Charge transfer with three strictly correlated electrons on 5 sites of a honeycomb lattice

A finite lattice model has three electrons, at most one per site. Along two unit vectors at 60°, the sites are A (0,0), B (2,0), C (0,1), D (1,1), E (1,2):

  A   B
   C D
      E

The screened pair energy 200 exp(−r/2)/r is rounded to w = 121, 49, 37, 20 at squared distances r² = 1, 3, 4, 7. For 0 ≤ x ≤ 0.7 the mean occupations are ρ = A 0.4, B 1 − x, C 0.3 + x, D 0.6, E 0.7. A plan is a mixture of configurations (lists of occupied sites) with these means, and V(x) is the least mean repulsion of any plan.

The pair energies are
   B   C   D   E
A 37 121  49  20
B     49 121  49
C        121  49
D            121

Lower bounds. For a potential u on the sites, let c be the least of repulsion minus summed u over the 10 configurations. Averaging over a plan gives V(x) ≥ c + Σ u_i ρ_i(x), a line of slope u_C − u_B. Each u below is optimal at the stated x, and a configuration that attains c is in brackets.
1. At x = 0, u = (0, 101, 41, 185, 84) has c = 207 − 286 = −79 (ABD) and Σuρ = 283.1 − 60x, so V ≥ 204.1 − 60x.
2. At x = 0.7, u = (43, 0, 144, 144, 43) has c = 291 − 331 = −40 (ACD) and Σuρ = 176.9 + 144x, so V ≥ 136.9 + 144x.
3. Lines 1 and 2 cross at x ≈ 0.33, where u = (17, 17, 101, 144, 0) has c = 207 − 178 = 29 (ABD) and Σuρ = 140.5 + 84x, so V ≥ 169.5 + 84x.
4. Lines 1 and 3 cross at x ≈ 0.24, where u = (0, 101, 84, 228, 84) has c = 207 − 329 = −122 (ABD) and Σuρ = 321.8 − 17x, so V ≥ 199.8 − 17x.
5. Lines 2 and 3 cross at x ≈ 0.54, where u = (0, 0, 101, 144, 0) has c = 291 − 245 = 46 (ACD) and Σuρ = 116.7 + 101x, so V ≥ 162.7 + 101x.

Upper bounds. At both ends, and wherever the highest line changes, a plan attains it:
x = 0: 0.3 ABD + 0.3 BCE + 0.3 BDE + 0.1 ABE costs 0.3·207 + 0.3·147 + 0.3·291 + 0.1·106 = 204.1.
Lines 1 and 4, x = 4.3/43 = 0.1: 0.4 BCE + 0.3 ABD + 0.2 BDE + 0.1 ADE costs 0.4·147 + 0.3·207 + 0.2·291 + 0.1·190 = 198.1.
Lines 4 and 3, x = 30.3/101 = 0.3: 0.4 BCE + 0.3 ADE + 0.2 BCD + 0.1 ABD costs 0.4·147 + 0.3·190 + 0.2·291 + 0.1·207 = 194.7.
Lines 3 and 5, x = 6.8/17 = 0.4: 0.4 BCE + 0.3 ADE + 0.2 BCD + 0.1 ACD costs 0.4·147 + 0.3·190 + 0.2·291 + 0.1·291 = 203.1.
Lines 5 and 2, x = 25.8/43 = 0.6: 0.4 BCE + 0.3 ACD + 0.2 CDE + 0.1 ADE costs 0.4·147 + 0.3·291 + 0.2·291 + 0.1·190 = 223.3.
x = 0.7: 0.3 ACD + 0.3 BCE + 0.3 CDE + 0.1 ACE costs 0.3·291 + 0.3·147 + 0.3·291 + 0.1·190 = 237.7.
Mixing neighbouring plans attains it in between, so V is exact throughout. Its greatest sag below its end-to-end chord is 23.8, and relative to that the largest gap was 54% with 2 lines, 25% with 3 and 10% with 4.

At a kink two potentials are optimal, so their difference stops a combination of counts n from fluctuating:
x | slope | in every optimal plan
0.1 | −60 → −17 | n(CD) = 1
0.3 | −17 → 84 | n(AC) = 1
0.4 | 84 → 101 | n(AB) = 1
0.6 | 101 → 144 | n(BD) = 1
For any bias b between −17 and 84, V(x) − bx is least at x = 0.3.